Replacing an exponential by a rational function for a Gaussian well in five dimensions

(a) A particle in five dimensions has H = −∇² + V with V = −80e^(−r²) (ħ²/2m = 1). E₀ is its lowest energy. Enclose E₀ using only rational arithmetic for the lower bound.
(b) E₀ is its lowest energy with angular momentum ℓ = 1. The rest is as in (a).
(c) E₀ is its lowest energy with angular momentum ℓ = 3. The rest is as in (a).

Bounds are rounded outwards (lower ones down, upper ones up). Gaps and percentages come from the rounded numbers as printed.

(a) The ground state has no node, so work among radial states. Here ∇²ψ = ψ″ + 4ψ′/r, with weight r⁴.

For real W(r), integrating ‖ψ′ + Wψ‖² by parts gives H = A†A + U, with A = d/dr + W and U = V + div W − W², where div W = W′ + 4W/r (it is enough to treat ψ that vanish near r = 0). As A†A ≥ 0, E₀ ≥ inf U, and a number lies under U if the difference can be written with no negative term. Cutting the series of e^(r²) makes the well deeper, so V may be replaced by a rational function under it.

With V ≥ −80/(1 + r²) and W = 15r/(r² + 2),
  div W − W² = −30(6r² − 5)/(r² + 2)²
  (r² + 1)(r² + 2)²(U + 351/8) = 351r⁶/8 − 325r⁴/8 + r² + 11/2 = (r² − 2/3)²(351r²/8 + 79/8) + 8(r² − 1/3)² + 2/9 ≥ 0
so E₀ ≥ −351/8 > −43.88.

With V ≥ −80/(1 + r² + r⁴/2) and W = 33r/(2(r² + 2)),
  div W − W² = −33(27r² − 20)/(4(r² + 2)²)
  (r² + 2)²(r⁴ + 2r² + 2)(U + 41) = 41r⁸ + 93r⁶/4 + 267r⁴/2 − 199r²/2 + 18 = (r² − 1/3)²(41r⁴ + 607r²/12 + 162) + 2r⁴/3 + 311r²/108 ≥ 0
so E₀ ≥ −41.

With V ≥ −80/(1 + r² + r⁴/2 + r⁶/6) and W = 17r/(r² + 2),
  div W − W² = −34(7r² − 5)/(r² + 2)²
  (r² + 2)²(r⁶ + 3r⁴ + 6r² + 6)(U + 204/5) = 204r¹⁰/5 + 238r⁸/5 + 1768r⁶/5 + 1578r⁴/5 − 1848r²/5 + 396/5 = (r² − 1/3)²(204r⁶/5 + 374r⁴/5 + 5984r²/15 + 22916/45) + 64(r² − 157/270)² + 17816/18225 ≥ 0
so E₀ ≥ −204/5 = −40.8.

Upper bound. With the true V, ψ = e^(−ar²/2) has ⟨H⟩ = 5a/2 − 80(a/(a + 1))^(5/2), least near a = 7.10. For a = 7, E₀ ≤ 35/2 − 80(7/8)^(5/2) = 35/2 − 245√14/16 < −39.79.

So −40.80 ≤ E₀ ≤ −39.79, a gap of 5.7% of the kinetic energy (17.6). Numerically (uncertified) E₀ ≈ −39.870. On the same scale the lower bounds −43.88, −41.00 and −40.80 miss it by 23%, 6.4% and 5.3%, and the upper by 0.45%.

(b) Writing ψ = rYf(r), with Y a spherical harmonic, makes f a radial function in 7 dimensions, with ∇²f = f″ + 6f′/r and weight r⁶.

For real W(r), integrating ‖f′ + Wf‖² by parts gives H = A†A + U, with A = d/dr + W and U = V + div W − W², where div W = W′ + 6W/r (it is enough to treat f that vanish near r = 0).

With V ≥ −80/(1 + r²) and W = 14r/(r² + 2),
  div W − W² = −14(9r² − 14)/(r² + 2)²
  (r² + 1)(r² + 2)²(U + 65/2) = 65r⁶/2 − 87r⁴/2 + 10r² + 6 = (r² − 4/5)²(65r²/2 + 17/2) + 14r²/5 + 14/25 ≥ 0
so E₀ ≥ −65/2 = −32.5.

With V ≥ −80/(1 + r² + r⁴/2) and W = 16r/(r² + 2),
  div W − W² = −16(11r² − 14)/(r² + 2)²
  (r² + 2)²(r⁴ + 2r² + 2)(U + 55/2) = 55r⁸/2 − 11r⁶ + 97r⁴ − 104r² + 28 = (r² − 1/2)²(55r⁴/2 + 33r²/2 + 845/8) + (r² − 5/4)² + 1/32 ≥ 0
so E₀ ≥ −55/2 = −27.5.

With V ≥ −80/(1 + r² + r⁴/2 + r⁶/6) and W = 33r/(2(r² + 2)),
  div W − W² = −33(23r² − 28)/(4(r² + 2)²)
  (r² + 2)²(r⁶ + 3r⁴ + 6r² + 6)(U + 215/8) = 215r¹⁰/8 − 13r⁸/8 + 253r⁶ + 813r⁴/4 − 765r²/2 + 111 = (r² − 1/2)²(215r⁶/8 + 21r⁴ + 246r² + 444) + 17r⁸/4 + 681r⁶/32 ≥ 0
so E₀ ≥ −215/8 > −26.88.

Upper bound. With the true V, f = e^(−ar²/2) has ⟨H⟩ = 7a/2 − 80(a/(a + 1))^(7/2), least near a = 6.47. For a = 13/2, E₀ ≤ 91/4 − 80(13/15)^(7/2) < −25.73.

So −26.88 ≤ E₀ ≤ −25.73, a gap of 5.1% of the kinetic energy (22.4). Numerically (uncertified) E₀ ≈ −25.882. On the same scale the lower bounds −32.50, −27.50 and −26.88 miss it by 30%, 7.2% and 4.5%, and the upper by 0.68%.

(c) Writing ψ = r³Yf(r), with Y a spherical harmonic, makes f a radial function in 11 dimensions, with ∇²f = f″ + 10f′/r and weight r¹⁰.

For real W(r), integrating ‖f′ + Wf‖² by parts gives H = A†A + U, with A = d/dr + W and U = V + div W − W², where div W = W′ + 10W/r (it is enough to treat f that vanish near r = 0).

With V ≥ −80/(1 + r²) and W = 12r/(r² + 2),
  div W − W² = −12(3r² − 22)/(r² + 2)²
  (r² + 1)(r² + 2)²(U + 15) = 15r⁶ − 41r⁴ + 28r² + 4 = 15r²(r² − 3/2)² + 4(r² − 1)² + 9r²/4 ≥ 0
so E₀ ≥ −15.

With V ≥ −80/(1 + r² + r⁴/2) and W = 14r/(r² + 2),
  div W − W² = −14(5r² − 22)/(r² + 2)²
  (r² + 2)²(r⁴ + 2r² + 2)(U + 45/8) = 45r⁸/8 − 145r⁶/4 + 347r⁴/4 − 74r² + 21 = (r² − 2/3)²[(45/8)(r² − 23/9)² + 661/72] + 16/27 ≥ 0
so E₀ ≥ −45/8 > −5.63.

With V ≥ −80/(1 + r² + r⁴/2 + r⁶/6) and W = 29r/(2(r² + 2)),
  div W − W² = −319(r − 2)(r + 2)/(4(r² + 2)²)
  (r² + 2)²(r⁶ + 3r⁴ + 6r² + 6)(U + 4) = 4r¹⁰ − 207r⁸/4 + 671r⁶/4 + 333r⁴/2 − 585r²/2 + 90 = (r² − 1/2)²[4r²(r² − 7)² + (33/4)(r² − 14/3)² + 14528/207] + (157609/3312)(r² − 302/397)² ≥ 0
so E₀ ≥ −4.

Upper bound. With the true V, f = e^(−ar²/2) has ⟨H⟩ = 11a/2 − 80(a/(a + 1))^(11/2), least near a = 4.88. For a = 5, E₀ ≤ 55/2 − 80(5/6)^(11/2) < −1.84.

So −4.00 ≤ E₀ ≤ −1.84, a gap of 8.5% of the kinetic energy (25.5). Numerically (uncertified) E₀ ≈ −2.386. On the same scale the lower bounds −15.00, −5.63 and −4.00 miss it by 49%, 13% and 6.3%, and the upper by 2.1%.